Stability against breakup of an exciton on a neutral donor with hole mass 12 and electron mass 1

Four point charges move in continuous three-dimensional space, with H = Σ pᵢ²/2mᵢ + Σᵢ<ⱼ qᵢqⱼ/rᵢⱼ and ħ = 1. Particles 1 to 4 have charges +1, +1, −1, −1 and masses ∞, 12, 1, 1. E is the bottom of the spectrum, with identical particles symmetric in space. Labels such as 13 name groups of particles. Is there a bound state, and by how much?

All bounds are rounded outwards (lower ones down, upper ones up), with T and the required −V rounded up. Percentages come from the printed numbers and, except the first trial function's, are rounded down.

By the HVZ theorem the continuum starts at the lowest breakup into two fragments. A trial energy proves binding only against lower bounds on those. A fragment with no attraction counts as 0, and a pair with attraction −g/r and ν = 1/mᵢ + 1/mⱼ has −g²/(2ν). Triples are bounded below by a verified local energy (Barta) or by their pairs. Upper bounds come from Gaussians or from their own breakups. Rounded outwards:
13, 14: g = 1, ν = 1, energy −0.5
23, 24: g = 1, ν = 13/12, energy [−0.46154, −0.46153]
123, 124: [−0.54731, −0.54573], at least 9.1% below its pair 13
134: [−0.53050, −0.52774], at least 5.5% below its pair 13
234: [−0.48932, −0.48513], at least 5.1% below its pair 23

The breakups, up to symmetry, are:
fragments | their charges | energy
13 + 24 | 0, 0 | [−0.96154, −0.96153]
123 + 4 | +1, −1 | [−0.54731, −0.54573]
134 + 2 | −1, +1 | [−0.53050, −0.52774]
234 + 1 | −1, +1 | [−0.48932, −0.48513]
12 + 34 | +2, −2 | 0
The lowest is 13 + 24.

A first trial function is exp(−Σ aᵢⱼrᵢⱼ²), with a₁₃ = a₁₄ = 0.12, a₂₃ = a₂₄ = 0.10 and the rest zero. Its kinetic energy is (3/2)Σaν ≈ (3/2)(2 × 0.12 × 1 + 2 × 0.10 × 13/12) ≈ 0.685. Each ⟨1/r⟩ is √(8/(πΩ)), where Ω is the pair's resistance in a network of conductances aᵢⱼ: Ω₁₂ = 9.167, Ω₁₃ = Ω₁₄ = 6.439, Ω₂₃ = Ω₂₄ = 7.273, Ω₃₄ = 9.091. The potential energy is 0.5271 − 2 × 0.6289 − 2 × 0.5917 + 0.5293 ≈ −1.385. The total, about −0.700, is 27% short of −0.96154.

Sums of such Gaussians, symmetrized and with every aᵢⱼ locally optimized as a random search adds terms, under a growing cap on their widths, give in ball arithmetic the upper bounds U. Margins are relative, and rounded down.
Gaussians | U | margin below −0.96154 | seconds
1 | −0.836 | −13.1% | 0.03
3 | −0.964 | 0.255% | 0.08
8 | −1.039 | 8.05% | 0.4
20 | −1.05844 | 10.0% | 1.5
60 | −1.06203 | 10.4% | 2.9
200 | −1.06230 | 10.4% | 11

U first passes −0.96154 with three Gaussians. The system is bound, by at least 0.100. A separate comparison with the clamped-nuclei curve of H₂ gives E ≥ −1.0960, so the binding energy is at most 0.135.

In the last trial state (⟨1/r⟩ is rounded so as to raise the energy, and ⟨r⟩ is uncertified):
pairs | qᵢqⱼ | ⟨1/r⟩ | ⟨r⟩ | ⟨r⟩ of the pair alone
12 | +1 | 0.58668 | 1.89 | –
13, 14 | −1 | 0.83128 | 1.78 | 1.50
23, 24 | −1 | 0.77930 | 1.87 | 1.63
34 | +1 | 0.50990 | 2.52 | –
Its potential energy is thus V ≤ −2.1245, and its kinetic energy is found to be T ≤ 0.76671/m₂ + 0.49921/m₃ + 0.49921/m₄. For other masses the same state, best dilated, gives E ≤ −V²/(4T). That proves binding if it's below each breakup whose fragments don't have opposite charges, since a 1/r tail binds any that do. For example:
change | T | E ≤ | those breakups ≥ | verdict
m₂ × 0.5 | 1.1263 | −1.0018 | −0.9286 (13 + 24) | bound
m₂ × 0.9 | 1.0695 | −1.0550 | −0.9577 (13 + 24) | bound
m₂ × 1.1 | 1.0566 | −1.0679 | −0.9648 (13 + 24) | bound
m₂ × 2 | 1.0304 | −1.0950 | −0.9800 (13 + 24) | bound
m₃ × 0.5 | 1.5616 | −0.7225 | −0.7400 (14 + 23) | undecided
m₃ × 0.9 | 1.1178 | −1.0094 | −0.9187 (14 + 23) | bound
m₃ × 1.1 | 1.0170 | −1.1095 | −1.0116 (13 + 24) | bound
m₃ × 2 | 0.81271 | −1.3884 | −1.4616 (13 + 24) | undecided
m₃ and m₄ × 0.5 | 2.0608 | −0.5475 | −0.4900 (13 + 24) | bound
m₃ and m₄ × 0.9 | 1.1733 | −0.9617 | −0.8687 (13 + 24) | bound
m₃ and m₄ × 1.1 | 0.97155 | −1.1614 | −1.0539 (13 + 24) | bound
m₃ and m₄ × 2 | 0.56311 | −2.0038 | −1.8572 (13 + 24) | bound
At the original masses it's enough that −V ≥ 2.0215 > √(4 × 1.0624 × 0.96154). The repulsions add up to at most 1.097 and can only raise thresholds, so they could all be 9.3% stronger.

Suppose that only one level of the trial state's symmetry lay below ρ = −0.96154, which isn't proved. With the state's variance of 0.0227 and ρ − U ≥ 0.100, Temple's inequality would give E ≥ −1.0623008 − 0.0227/0.100 ≥ −1.290, no better than −1.0960. A further calculation, which weights the residual by the inverse kinetic energy (Lehmann and Goerisch), would give −1.062509. Without the hypothesis, this shows only that some level lies between that value and ρ.